Charge transfer with three strictly correlated electrons on 6 sites of a face-centred cubic lattice

A finite lattice model has three electrons, at most one per site. With coordinates in units of 1/√2, the sites are A (2,0,0), B (1,0,1), C (2,1,1), D (0,0,2), E (2,0,2), F (1,2,3). The Coulomb pair energy 60/r is rounded to w = 60, 42, 35, 30, 23 at squared distances r² = 1, 2, 3, 4, 7. For 0 ≤ x ≤ 0.8 the mean occupations are ρ = A 0.7, B 0.8 − x, C 1 − x, D x, E 0.1 + x, F 0.4. A plan is a mixture of configurations (lists of occupied sites) with these means, and V(x) is the least mean repulsion of any plan.

The pair energies are
   B  C  D  E  F
A 60 60 30 42 23
B    60 60 60 30
C       35 60 35
D          42 35
E             35

Lower bounds. For a potential u on the sites, let c be the least of repulsion minus summed u over the 20 configurations. Averaging over a plan gives V(x) ≥ c + Σ u_i ρ_i(x), a line of slope u_D + u_E − u_B − u_C. Each u below is optimal at the stated x, and a configuration that attains c is in brackets.
1. At x = 0, u = (55, 62, 67, 7, 44, 0) has c = 180 − 184 = −4 (ABC) and Σuρ = 159.5 − 78x, so V ≥ 155.5 − 78x.
2. At x = 0.8, u = (2, 27, 25, 14, 32, 0) has c = 114 − 48 = 66 (ADE) and Σuρ = 51.2 − 6x, so V ≥ 117.2 − 6x.
3. Lines 1 and 2 cross at x ≈ 0.53, where u = (39, 53, 62, 14, 51, 0) has c = 125 − 115 = 10 (ACD) and Σuρ = 136.8 − 50x, so V ≥ 146.8 − 50x.
4. Lines 1 and 3 cross at x ≈ 0.31, where u = (48, 62, 62, 14, 51, 0) has c = 162 − 161 = 1 (ABE) and Σuρ = 150.3 − 59x, so V ≥ 151.3 − 59x.
5. Lines 2 and 3 cross at x ≈ 0.67, where u = (20, 34, 43, 14, 32, 0) has c = 125 − 77 = 48 (ACD) and Σuρ = 87.4 − 31x, so V ≥ 135.4 − 31x.
6. Lines 1 and 4 cross at x ≈ 0.22, where u = (55, 67, 67, 12, 49, 0) has c = 180 − 189 = −9 (ABC) and Σuρ = 164 − 73x, so V ≥ 155 − 73x.
7. Lines 2 and 5 cross at x ≈ 0.73, where u = (9, 34, 32, 14, 32, 0) has c = 114 − 55 = 59 (ADE) and Σuρ = 68.7 − 20x, so V ≥ 127.7 − 20x.
8. Lines 4 and 6 cross at x ≈ 0.26, where u = (50, 62, 62, 12, 49, 0) has c = 162 − 161 = 1 (ABE) and Σuρ = 151.5 − 63x, so V ≥ 152.5 − 63x.

Upper bounds. At both ends, and wherever the highest line changes, a plan attains it:
x = 0: 0.5 ABC + 0.3 BCF + 0.1 ACE + 0.1 ACF costs 0.5·180 + 0.3·125 + 0.1·162 + 0.1·118 = 155.5.
Lines 1 and 6, x = 0.5/5 = 0.1: 0.3 ABC + 0.3 BCF + 0.2 ACE + 0.1 ABF + 0.1 ACD costs 0.3·180 + 0.3·125 + 0.2·162 + 0.1·113 + 0.1·125 = 147.7.
Lines 6 and 8, x = 2.5/10 = 0.25: 0.3 BCF + 0.25 ACD + 0.2 ACE + 0.15 ABE + 0.1 ABF costs 0.3·125 + 0.25·125 + 0.2·162 + 0.15·162 + 0.1·113 = 136.75.
Lines 8 and 4, x = 1.2/4 = 0.3: 0.3 ACD + 0.3 BCF + 0.2 ABE + 0.1 ACE + 0.1 AEF costs 0.3·125 + 0.3·125 + 0.2·162 + 0.1·162 + 0.1·100 = 133.6.
Lines 4 and 3, x = 4.5/9 = 0.5: 0.4 ADE + 0.3 BCF + 0.1 ACD + 0.1 ACE + 0.1 AEF costs 0.4·114 + 0.3·125 + 0.1·125 + 0.1·162 + 0.1·100 = 121.8.
Lines 3 and 5, x = 11.4/19 = 0.6: 0.4 ADE + 0.2 AEF + 0.2 BCF + 0.1 ACD + 0.1 CDE costs 0.4·114 + 0.2·100 + 0.2·125 + 0.1·125 + 0.1·137 = 116.8.
Lines 5 and 7, x = 7.7/11 = 0.7: 0.5 ADE + 0.2 AEF + 0.1 BCF + 0.1 CDE + 0.1 CDF costs 0.5·114 + 0.2·100 + 0.1·125 + 0.1·137 + 0.1·105 = 113.7.
Lines 7 and 2, x = 10.5/14 = 0.75: 0.5 ADE + 0.2 AEF + 0.15 CDF + 0.1 CDE + 0.05 BEF costs 0.5·114 + 0.2·100 + 0.15·105 + 0.1·137 + 0.05·125 = 112.7.
x = 0.8: 0.5 ADE + 0.2 AEF + 0.1 CDE + 0.1 CDF + 0.1 DEF costs 0.5·114 + 0.2·100 + 0.1·137 + 0.1·105 + 0.1·112 = 112.4.
Mixing neighbouring plans attains it in between, so V is exact throughout. Its greatest sag below its end-to-end chord is 6.76, and relative to that the largest gap was 92% with 2 lines, 25% with 3, 20% with 4, 9.0% with 5, 4.6% with 6 and 2.1% with 7.

At a kink two potentials are optimal, so their difference stops a combination of counts n from fluctuating:
x | slope | in every optimal plan
0.1 | −78 → −73 | n(BDE) = 1
0.25 | −73 → −63 | n(DEF) = 1
0.3 | −63 → −59 | n(DE) − n(A) = 0
0.5 | −59 → −50 | n(AB) = 1
0.6 | −50 → −31 | n(DF) = 1
0.7 | −31 → −20 | n(AC) = 1
0.75 | −20 → −6 | n(DEF) = 2
For any bias b between −50 and −31, V(x) − bx is least at x = 0.6.